The fourth gap of the optical superlattice cos 4x + cos 6x + 1.5 cos 10x

An atom on the infinite line has H = −d²/dx² + V with V = cos 4x + cos 6x + 1.5 cos 10x, of period π, in recoil units. Bound the gap between bands 4 and 5.

Bounds are rounded outwards (lower ones down, upper ones up). Percentages, and bounds on the gap for this V, come from the printed numbers.

V is even, so by Floquet theory gap n lies between the levels aₙ and bₙ that grow out of cos nx and sin nx. Here they are a₄ and b₄, of period π. Subdividing the period proves V ≥ v = −1.79, against −3.5 from the amplitudes alone.

a₄ is the third level among 1, cos 2x, cos 4x, …, where
V × 1 = cos 4x + cos 6x + 1.5 cos 10x
V cos 2x = 0.5 cos 2x + 0.5 cos 4x + 0.5 cos 6x + 1.25 cos 8x + 0.75 cos 12x
V cos 4x = 0.5 + 0.5 cos 2x + 0.75 cos 6x + 0.5 cos 8x + 0.5 cos 10x + 0.75 cos 14x
V cos 6x = 0.5 + 0.5 cos 2x + 0.75 cos 4x + 0.5 cos 10x + 0.5 cos 12x + 0.75 cos 16x
V cos 8x = 1.25 cos 2x + 0.5 cos 4x + 0.5 cos 12x + 0.5 cos 14x + 0.75 cos 18x
Twice the mean of f(H − E)g, for f and g up to cos 8x, is the matrix

  [−2E, 0, 1, 1, 0]
  [0, 4.5 − E, 0.5, 0.5, 1.25]
  [1, 0.5, 16 − E, 0.75, 0.5]
  [1, 0.5, 0.75, 36 − E, 0]
  [0, 1.25, 0.5, 0, 64 − E]

At E = 16.0145 its pivots in Gaussian elimination (exact in sign) are −32.0, −11.5, 0.0384, 3.26 and −0.571. As three are negative, min–max gives a₄ < 16.0145. On the omitted waves H − E ≥ q² + v − E, where q ≥ 10 is the wave number. So the Schur complement is at least the matrix minus Σ uuᵀ/(q² + v − E), with u each wave's column of couplings. For the lower bound take E = 16.0079:

omitted | u | denominator
cos 10x | (1.5, 0, 0.5, 0.5, 0) | 100 − 1.79 − 16.0079 = 82.2021
cos 12x | (0, 0.75, 0, 0.5, 0.5) | 144 − 1.79 − 16.0079 = 126.2021
cos 14x | (0, 0, 0.75, 0, 0.5) | 196 − 1.79 − 16.0079 = 178.2021
cos 16x | (0, 0, 0, 0.75, 0) | 256 − 1.79 − 16.0079 = 238.2021
cos 18x | (0, 0, 0, 0, 0.75) | 324 − 1.79 − 16.0079 = 306.2021

The entries that change are
(1, 1): −32.0158 − 2.25/82.2021 ≈ −32.04317156
(1, 3): 1 − 0.75/82.2021 ≈ 0.99087615
(1, 4): 1 − 0.75/82.2021 ≈ 0.99087615
(2, 2): −11.5079 − 0.5625/126.2021 ≈ −11.51235714
(2, 4): 0.5 − 0.375/126.2021 ≈ 0.49702858
(2, 5): 1.25 − 0.375/126.2021 ≈ 1.24702858
(3, 3): −0.0079 − 0.25/82.2021 − 0.5625/178.2021 ≈ −0.01409781
(3, 4): 0.75 − 0.25/82.2021 ≈ 0.74695872
(3, 5): 0.5 − 0.375/178.2021 ≈ 0.49789565
(4, 4): 19.9921 − 0.25/82.2021 − 0.25/126.2021 − 0.5625/238.2021 ≈ 19.98471633
(4, 5): 0 − 0.25/126.2021 ≈ −0.00198095
(5, 5): 47.9921 − 0.25/126.2021 − 0.25/178.2021 − 0.5625/306.2021 ≈ 47.98687913

The pivots become −32.0, −11.5, 0.0383, 3.34 and 0.730. As only two are negative, a₄ ≥ 16.0079.

b₄ is the second level among sin 2x, sin 4x, sin 6x, …, where
V sin 2x = −0.5 sin 2x − 0.5 sin 4x + 0.5 sin 6x − 0.25 sin 8x + 0.75 sin 12x
V sin 4x = −0.5 sin 2x − 0.75 sin 6x + 0.5 sin 8x + 0.5 sin 10x + 0.75 sin 14x
V sin 6x = 0.5 sin 2x − 0.75 sin 4x + 0.5 sin 10x + 0.5 sin 12x + 0.75 sin 16x
V sin 8x = −0.25 sin 2x + 0.5 sin 4x + 0.5 sin 12x + 0.5 sin 14x + 0.75 sin 18x
V sin 10x = 0.5 sin 4x + 0.5 sin 6x + 0.5 sin 14x + 0.5 sin 16x + 0.75 sin 20x
Up to sin 10x the matrix is

  [3.5 − E, −0.5, 0.5, −0.25, 0]
  [−0.5, 16 − E, −0.75, 0.5, 0.5]
  [0.5, −0.75, 36 − E, 0, 0.5]
  [−0.25, 0.5, 0, 64 − E, 0]
  [0, 0.5, 0.5, 0, 100 − E]

At E = 15.9819 its pivots are −12.5, 0.0381, 4.49, 17.6 and −2.13. As two are negative, b₄ < 15.9819. For the lower bound take E = 15.9787:

omitted | u | denominator
sin 12x | (0.75, 0, 0.5, 0.5, 0) | 144 − 1.79 − 15.9787 = 126.2313
sin 14x | (0, 0.75, 0, 0.5, 0.5) | 196 − 1.79 − 15.9787 = 178.2313
sin 16x | (0, 0, 0.75, 0, 0.5) | 256 − 1.79 − 15.9787 = 238.2313
sin 18x | (0, 0, 0, 0.75, 0) | 324 − 1.79 − 15.9787 = 306.2313
sin 20x | (0, 0, 0, 0, 0.75) | 400 − 1.79 − 15.9787 = 382.2313

The entries that change are
(1, 1): −12.4787 − 0.5625/126.2313 ≈ −12.483156
(1, 3): 0.5 − 0.375/126.2313 ≈ 0.497029
(1, 4): −0.25 − 0.375/126.2313 ≈ −0.252971
(2, 2): 0.0213 − 0.5625/178.2313 ≈ 0.018144
(2, 4): 0.5 − 0.375/178.2313 ≈ 0.497896
(2, 5): 0.5 − 0.375/178.2313 ≈ 0.497896
(3, 3): 20.0213 − 0.25/126.2313 − 0.5625/238.2313 ≈ 20.016958
(3, 4): 0 − 0.25/126.2313 ≈ −0.001980
(3, 5): 0.5 − 0.375/238.2313 ≈ 0.498426
(4, 4): 48.0213 − 0.25/126.2313 − 0.25/178.2313 − 0.5625/306.2313 ≈ 48.016080
(4, 5): 0 − 0.25/178.2313 ≈ −0.001403
(5, 5): 84.0213 − 0.25/178.2313 − 0.25/238.2313 − 0.5625/382.2313 ≈ 84.017376

The pivots become −12.5, 0.0382, 4.51, 18.0 and 1.05. As only one is negative, b₄ ≥ 15.9787.

So 0.026 ≤ a₄ − b₄ ≤ 0.0358. With other numbers of waves in each sector:

waves | b₄ | a₄ | uncertainty/gap | time
3 | [15.978, 15.991] | [16.004, 16.053] | 211% | 2 ms
4 | [15.9786, 15.9851] | [16.007, 16.021] | 70% | 3 ms
5 | [15.9787, 15.9819] | [16.0079, 16.0145] | 33% | 3 ms
6 | [15.9787, 15.9819] | [16.0080, 16.0112] | 22% | 2 ms
7 | [15.9787703, 15.9787737] | [16.0080, 16.0112] | 11% | 2 ms
8 | [15.97877039, 15.97877085] | [16.0081226, 16.0081277] | 0.019% | 2 ms
9 | [15.97877039, 15.97877054] | [16.00812266, 16.00812317] | 0.0022% | 2 ms
10 | [15.97877039, 15.97877042] | [16.00812266, 16.00812281] | 0.00061% | 2 ms

The gap therefore lies in [0.02935224, 0.02935242]. Against a₄ ≈ 16.0081227 (from a more precise calculation), the upper bound from five waves, 16.0144262, is 0.0063035 too high and the lower one, 16.0079963, is 0.0001264 too low. Using the smallest denominator throughout would leave it 0.0037458 too low. Aronszajn's projection of V − v on the same waves leaves it 0.0000897 too low.

Perturbatively, a₄ − b₄ is about twice the amplitude for scattering from wave number −4 to 4. Keeping only forward steps:
−4 → 0 → 4: 0.5×0.5/16 ≈ 0.01563
Twice that is about 0.0313, which is 1.07 times the true value.

Changing one amplitude:

amplitude of cos 10x | a₄ − b₄
−1.5 | [0.0345, 0.0346]
0 | [0.0318, 0.0319]
0.75 | [0.0305, 0.0306]
1.5 | [0.0293, 0.0294]
3 | [0.0270, 0.0271]
4.5 | [0.0248, 0.0249]